A sum of squares for two coupled anharmonic coordinates

(a) A particle in two dimensions has H = −∇² + V with V = 2x²y² + y⁴ + x² − xy + y²/4 (ħ²/2m = 1). E₀ is its lowest energy. Enclose E₀ between a sum of squares and a Gaussian.
(b) As in (a), with V = 2x²y² + y⁴ + x² − xy + y².
(c) As in (a), with V = 2x²y² + y⁴ + x² − xy + 2y².

Bounds are rounded outwards (lower ones down, upper ones up). Gaps and percentages come from the rounded numbers as printed.

(a) For any real vector field W, H = ΣAᵢ†Aᵢ + U with Aᵢ = ∂ᵢ + Wᵢ and U = V + div W − |W|². So E₀ ≥ min U.

W = (x, y) has div W = 2 and |W|² = x² + y², so
  U = 2x²y² + y⁴ − xy − 3y²/4 + 2
    = (y² − 3/8)² + 2(xy − 1/4)² + 111/64
and E₀ ≥ 111/64 > 1.73.

Upper bound. Let ψ² be Gaussian with covariance C = [[α, κ], [κ, β]] and mean 0, so that its kinetic energy is tr C⁻¹/4. Here ⟨V⟩ = 2αβ + 4κ² + 3β² + α − κ + β/4. With α = 1/3, β = 1/3 and κ = 1/30, E₀ ≤ (25/33 + 25/33) + (17/75 + 1/3 + 1/3 − 1/30 + 1/12) = 8113/3300 < 2.46.

So 1.73 ≤ E₀ ≤ 2.46, a gap of 30% of the zero-point energy. Numerically (uncertified) E₀ ≈ 2.401. On the same scale the lower bound misses it by 28%, and the upper by 2.5%.

(b) W = (x, y) has div W = 2 and |W|² = x² + y², so
  U = 2x²y² + y⁴ − xy + 2
    = y⁴ + 2(xy − 1/4)² + 15/8
and E₀ ≥ 15/8 = 1.875.

W = (x, 4y/3) has div W = 7/3 and |W|² = x² + 16y²/9, so
  U = 2x²y² + y⁴ − xy − 7y²/9 + 7/3
    = (y² − 7/18)² + 2(xy − 1/4)² + 1333/648
and E₀ ≥ 1333/648 > 2.057.

W = (19x/20 − y/5, 13y/10 − x/5) has div W = 9/4 and |W|² = 377x²/400 − 9xy/10 + 173y²/100, so
  U = 2x²y² + y⁴ + 23x²/400 − xy/10 − 73y²/100 + 9/4
    = (y² − 73/200)² + 2(xy − 1/40)² + 23x²/400 + 84621/40000
and E₀ ≥ 84621/40000 > 2.115.

Upper bound. Here ⟨V⟩ = 2αβ + 4κ² + 3β² + α − κ + β. With α = 2/5, β = 3/10 and κ = 3/100, E₀ ≤ (250/397 + 1000/1191) + (609/2500 + 27/100 + 2/5 − 3/100 + 3/10) < 2.653.

So 2.115 ≤ E₀ ≤ 2.653, a gap of 21% of the zero-point energy. Numerically (uncertified) E₀ ≈ 2.6214. On the same scale the lower bounds 1.875, 2.057 and 2.115 miss it by 28%, 22% and 19%, and the upper by 1.2%.

(c) W = (x, y) has div W = 2 and |W|² = x² + y², so
  U = 2x²y² + y⁴ − xy + y² + 2
    = y⁴ + 2(xy − 1/4)² + y² + 15/8
and E₀ ≥ 15/8 = 1.875.

W = (x, 3y/2) has div W = 5/2 and |W|² = x² + 9y²/4, so
  U = 2x²y² + y⁴ − xy − y²/4 + 5/2
    = (y² − 1/8)² + 2(xy − 1/4)² + 151/64
and E₀ ≥ 151/64 > 2.359.

W = (29x/30 − y/6, 8y/5 − x/6) has div W = 77/30 and |W|² = 433x²/450 − 77xy/90 + 2329y²/900, so
  U = 2x²y² + y⁴ + 17x²/450 − 13xy/90 − 529y²/900 + 77/30
    = (y² − 151/450)² + 2(xy − 31/900)² + (17/450)(x − 3y/34)² + 847y²/10200 + 330979/135000
and E₀ ≥ 330979/135000 > 2.451.

Upper bound. Here ⟨V⟩ = 2αβ + 4κ² + 3β² + α − κ + 2β. With α = 1/2, β = 1/4 and κ = 1/40, E₀ ≤ (100/199 + 200/199) + (101/400 + 3/16 + 1/2 − 1/40 + 1/2) < 2.923.

So 2.451 ≤ E₀ ≤ 2.923, a gap of 16% of the zero-point energy. Numerically (uncertified) E₀ ≈ 2.8839. On the same scale the lower bounds 1.875, 2.359 and 2.451 miss it by 35%, 18% and 15%, and the upper by 1.4%.